A massless particle in a shifted logarithmic potential: local-energy bounds for a nonlocal operator

In the continuum in three dimensions (ħ = c = 1), H = |p| + V(r), where |p| = √(−∇²) and V = 10 ln(1 + r). Bound the lowest level E for ℓ = 0, ℓ = 1 and ℓ = 3. Gaps are relative to the kinetic energy.

Bounds are rounded outwards (lower ones down, upper ones up). Gaps come from the printed numbers.

Dividing out r^ℓ turns each sector into the radial problem in D = 3 + 2ℓ dimensions. The kernel of |p| is negative off the diagonal, so Barta's inequality survives: E ≥ inf L, with L = V + (|p|ψ)/ψ, for any positive ψ. Take ψ = z^h Q(z), with z = a²/(a² + r²), h = (D + 1)/2 and a polynomial Q. Since z^h is the Poisson kernel, |p| acts on it by a derivative in a, and further derivatives give |p|z^(h+j) = z^h Tⱼ(z)/a, with T₀ = 2hz − 1 and Tⱼ₊₁ = Tⱼ + [Tⱼ/2 − (1 − z)(hTⱼ + zTⱼ′)]/(h + j). For each number of terms, a is chosen anew and linear programs choose Q, which is rounded to integers, and interval arithmetic proves each infimum. The tables show L at a few radii, the Ritz upper bound from the same functions, and the gap between the two bounds.

For ℓ = 0, D = 3, and the recursion starts with T₀ = −1 + 4z, T₁ = −1/4 − 2z + 6z², T₂ = −1/8 − z/2 − 3z² + 8z³ and T₃ = −5/64 − z/4 − 3z²/4 − 4z³ + 10z⁴.
- a = 0.5 and Q = 1 give L = V + (−2 + 8z) ≥ 5.97, tightest at r ≈ 0 and 0.62. This ψ has ⟨|p|⟩ = 3 and ⟨V⟩ ≈ 3.3925.
- a = 0.4 and Q = 19 − 24z + 11z² give L = V + (−575 + 4740z − 7080z² + 3520z³)/(16Q) ≥ 6.258, tightest at r ≈ 0.62.
- a = 0.5 and Q = 11 + 15z − 35z² + 20z³ give L = V + (−191 + 424z + 2880z² − 5760z³ + 3200z⁴)/(8Q) ≥ 6.278, tightest at r ≈ 0, 0.30 and 0.65.
- a = 0.5 and Q = 4 + 471z − 1468z² + 2181z³ − 1635z⁴ + 499z⁵ give L ≥ 6.339, tightest at r ≈ 0.23, 0.45 and 0.89.
- With two terms the search removed under 15% of the error, so no bound is listed.
terms | L(0.08) | L(0.25) | L(0.5) | L(1) | L(2.5) | lower | upper | gap | lower bound's time
1 | 6.57 | 6.63 | 6.05 | 6.53 | 10.84 | 5.97 | 6.393 | 15% | 10 ms
3 | 6.576 | 6.281 | 6.297 | 6.748 | 10.962 | 6.258 | 6.382 | 4.3% | 0.2 s
4 | 6.662 | 6.302 | 6.310 | 6.618 | 10.676 | 6.278 | 6.3659 | 3.1% | 0.3 s
6 | 6.617 | 6.342 | 6.343 | 6.351 | 7.311 | 6.339 | 6.3629 | 0.83% | 0.4 s
With up to eight terms Ritz reaches 6.3629, which leaves a gap of 0.83% of the kinetic energy, itself about 2.87.

For ℓ = 1, D = 5, and the recursion starts with T₀ = −1 + 6z, T₁ = −1/6 − 2z + 8z², T₂ = −1/16 − 3z/8 − 3z² + 10z³ and T₃ = −1/32 − 3z/20 − 3z²/5 − 4z³ + 12z⁴.
- a = 0.6 and Q = 1 give L = V + (−5 + 30z)/3 ≥ 7.8, tightest at r ≈ 0.83. This ψ has ⟨|p|⟩ = 25/6 and ⟨V⟩ ≈ 4.2168.
- a = 0.6 and Q = 5 − z give L = V + (−145 + 960z − 240z²)/(18Q) ≥ 7.9, tightest at r ≈ 0.82.
- a = 0.6 and Q = 16 − 21z + 11z² give L = V + (−1055 + 10710z − 16080z² + 8800z³)/(48Q) ≥ 8.18, tightest at r ≈ 0.54.
- a = 0.6 and Q = 22 − 10z − 19z² + 17z³ give L = V + (−9445 + 75156z − 15936z² − 123840z³ + 97920z⁴)/(288Q) ≥ 8.244, tightest at r ≈ 0.37 and 0.77.
- a = 0.6 and Q = 21 + 836z − 2951z² + 4523z³ − 3376z⁴ + 1006z⁵ give L ≥ 8.296, tightest at r ≈ 0.27, 0.51 and 0.96.
terms | L(0.12) | L(0.4) | L(0.8) | L(1.5) | L(4) | lower | upper | gap | lower bound's time
1 | 9.08 | 8.62 | 7.81 | 8.88 | 14.65 | 7.8 | 8.384 | 16% | 7 ms
2 | 8.78 | 8.58 | 7.91 | 8.97 | 14.71 | 7.9 | 8.328 | 12% | 0.2 s
3 | 8.80 | 8.23 | 8.26 | 9.38 | 14.99 | 8.18 | 8.327 | 4.0% | 0.3 s
4 | 8.719 | 8.254 | 8.246 | 9.219 | 14.850 | 8.244 | 8.3171 | 2.0% | 0.4 s
6 | 8.549 | 8.307 | 8.309 | 8.614 | 12.533 | 8.296 | 8.3128 | 0.46% | 0.5 s
With up to eight terms Ritz reaches 8.3128, which leaves a gap of 0.46% of the kinetic energy, itself about 3.65.

For ℓ = 3, D = 9, and the recursion starts with T₀ = −1 + 10z, T₁ = −1/10 − 2z + 12z², T₂ = −1/40 − z/4 − 3z² + 14z³ and T₃ = −1/112 − z/14 − 3z²/7 − 4z³ + 16z⁴.
- a = 0.8 and Q = 1 give L = V + (−5 + 50z)/4 ≥ 10.47, tightest at r ≈ 1.2. This ψ has ⟨|p|⟩ = 45/8 and ⟨V⟩ ≈ 5.5334.
- a = 0.8 and Q = 3 − z give L = V + (−29 + 320z − 120z²)/(8Q) ≥ 10.58, tightest at r ≈ 1.2.
- a = 0.8 and Q = 22 − 39z + 21z² give L = V + (−745 + 11710z − 21240z² + 11760z³)/(32Q) ≥ 10.961, tightest at r ≈ 0.54 and 1.1.
- a = 0.8 and Q = 12 + 346z − 1525z² + 2691z³ − 2241z⁴ + 732z⁵ give L ≥ 10.996, tightest at r ≈ 0.74 and 1.2.
- With four terms the search removed under 15% of the error, so no bound is listed.
terms | L(0.2) | L(0.5) | L(1) | L(2) | L(5) | lower | upper | gap | lower bound's time
1 | 12.34 | 11.79 | 10.56 | 11.46 | 16.98 | 10.47 | 11.159 | 15% | 10 ms
2 | 11.89 | 11.68 | 10.65 | 11.55 | 17.03 | 10.58 | 11.026 | 9.6% | 0.3 s
3 | 11.977 | 10.970 | 10.968 | 11.899 | 17.226 | 10.961 | 11.0207 | 1.3% | 0.3 s
6 | 12.888 | 11.011 | 11.008 | 11.480 | 16.080 | 10.996 | 11.0138 | 0.38% | 0.7 s
With up to eight terms Ritz reaches 11.0136, which leaves a gap of 0.38% of the kinetic energy, itself about 4.65.

The step from ℓ = 0 to ℓ = 1 is between 1.933 and 1.974.